Casimir inequalities for a spin-(½, 1, 1) Heisenberg strip with three sites, one square and one pendant spin per cell

Each cell n ∈ ℤ has spins aₙ, bₙ and cₙ of lengths ½, 1 and 1 (ħ = 1), and

H = Σₙ [aₙ·bₙ + aₙ·aₙ₊₁ + 4 bₙ·cₙ + bₙ·bₙ₊₁].

Bound the ground-state energy per cell, e, in exact rationals by adding angular momenta.

Bounds and percentage ranges are rounded outwards (lower ends down, upper ends up). The gap and percentages come from the printed bounds.

Averaged over n, let x = ⟨aₙ·bₙ⟩, y = ⟨aₙ·aₙ₊₁⟩, z = ⟨bₙ·cₙ⟩ and u = ⟨bₙ·bₙ₊₁⟩, so that e = x + y + 4z + u. A block here is two groups of spins, with one coupling inside each and one between them. The pairs in a group of total length A add up to [A(A + 1) − Σs(s + 1)]/2, and groups of lengths A ≥ B have a scalar product in [−B(A + 1), AB]. A block's lowest level is a linear inequality on the means, and a linear program combines these.

Single bonds give x ≥ −1, y ≥ −3/4, z ≥ −2 and u ≥ −2, so e ≥ −1 − 3/4 − 8 − 2 = −47/4 = −11.75.

Blocks of three spins:
- b₁·(a₁ + c₁) ≥ −1×(3/2 + 1), so x + z ≥ −5/2 (the last optimum had −3).
- a₂·(a₁ + a₃) ≥ −½×(1 + 1), so y ≥ −1/2 (was −3/4).
- b₁·(c₁ + b₂) ≥ −1×(2 + 1), so z + u ≥ −3 (was −4).
Then e = (x + z) + y + 2z + (z + u) ≥ −5/2 − 1/2 − 4 − 3 = −10. An optimal point is x = −1/2, y = −1/2, z = −2, u = −1. Such blocks of four, five or six gain nothing in x, y, z and u alone.

All two-group blocks of up to six among seven consecutive spins (ordered a₁, b₁, c₁, a₂, …), with 15 unknowns, stay at −10.

From above, take products of blocks in which two groups at full length are coupled to their least total spin. The projection theorem gives the moments, and a bond between blocks has their product. Periods of 1, 2 and 3 cells were searched.
- Single spins, repeated every two cells: point a₁, c₁, b₂ up and b₁, a₂, c₂ down. Then x = −1/2, y = −1/4, z = −1 and u = −1, so e ≤ −23/4 = −5.75.
- Pairs, repeated every two cells: couple a₁ with a₂ to a singlet, so that ⟨a₁·a₂⟩ = −3/4; couple b₁ with c₁ to a singlet, so that ⟨b₁·c₁⟩ = −2; likewise b₂ with c₂. Then x = 0, y = (−3/4 + 0)/2 = −3/8, z = −2 and u = 0, so e ≤ −67/8 = −8.375.
- Up to five spins: nothing lower was found.

Numerically, locally translation-invariant density matrices on 8 spins certify e ≥ −8.866 (1 s for the best cluster tried), and a matrix-product state of bond dimension 32 certifies e ≤ −8.768 (2 s). The gap between the rational bounds −10 and −67/8 is 1.63, about 19% of |e| ≈ 8.768. By the numerical bounds, the rational lower bound's own error is 69 to 76% of that gap.

The matrix-product state has x = −0.302, y = −0.411, z = −1.913 and u = −0.404 (uncertified). Its excess over −10 is the sum of each inequality's slack times its multiplier:

inequality | slack | multiplier | product
x + z ≥ −5/2 | 0.285 | 1 | 0.285
y ≥ −1/2 | 0.089 | 1 | 0.089
z ≥ −2 | 0.087 | 2 | 0.174
z + u ≥ −3 | 0.683 | 1 | 0.683

These products, from the rounded means, add up to 1.231.

With coupling J on the x, y and u bonds, e = Jx + Jy + 4z + Ju. Other blocks then matter too:
- b₁·(a₁ + c₁ + b₂) ≥ −1×(5/2 + 1), so x + z + u ≥ −7/2.
- a₂·(a₁ + b₂ + a₃) ≥ −½×(2 + 1), so x + 2y ≥ −3/2.
- b₂·(b₁ + c₂ + b₃) ≥ −1×(3 + 1), so z + 2u ≥ −4.
- b₂·(b₁ + a₂ + c₂ + b₃) ≥ −1×(7/2 + 1), so x + z + 2u ≥ −9/2.
- b₂·(b₁ + a₂ + b₃) ≥ −1×(5/2 + 1), so x + 2u ≥ −7/2.

J | optimal x, y, z, u | e ≥
0 to 8 | −1/2, −1/2, −2, −1 | −8 − 2J
8 to 16 | −1, −1/4, −1, −5/4 | −4 − (5/2)J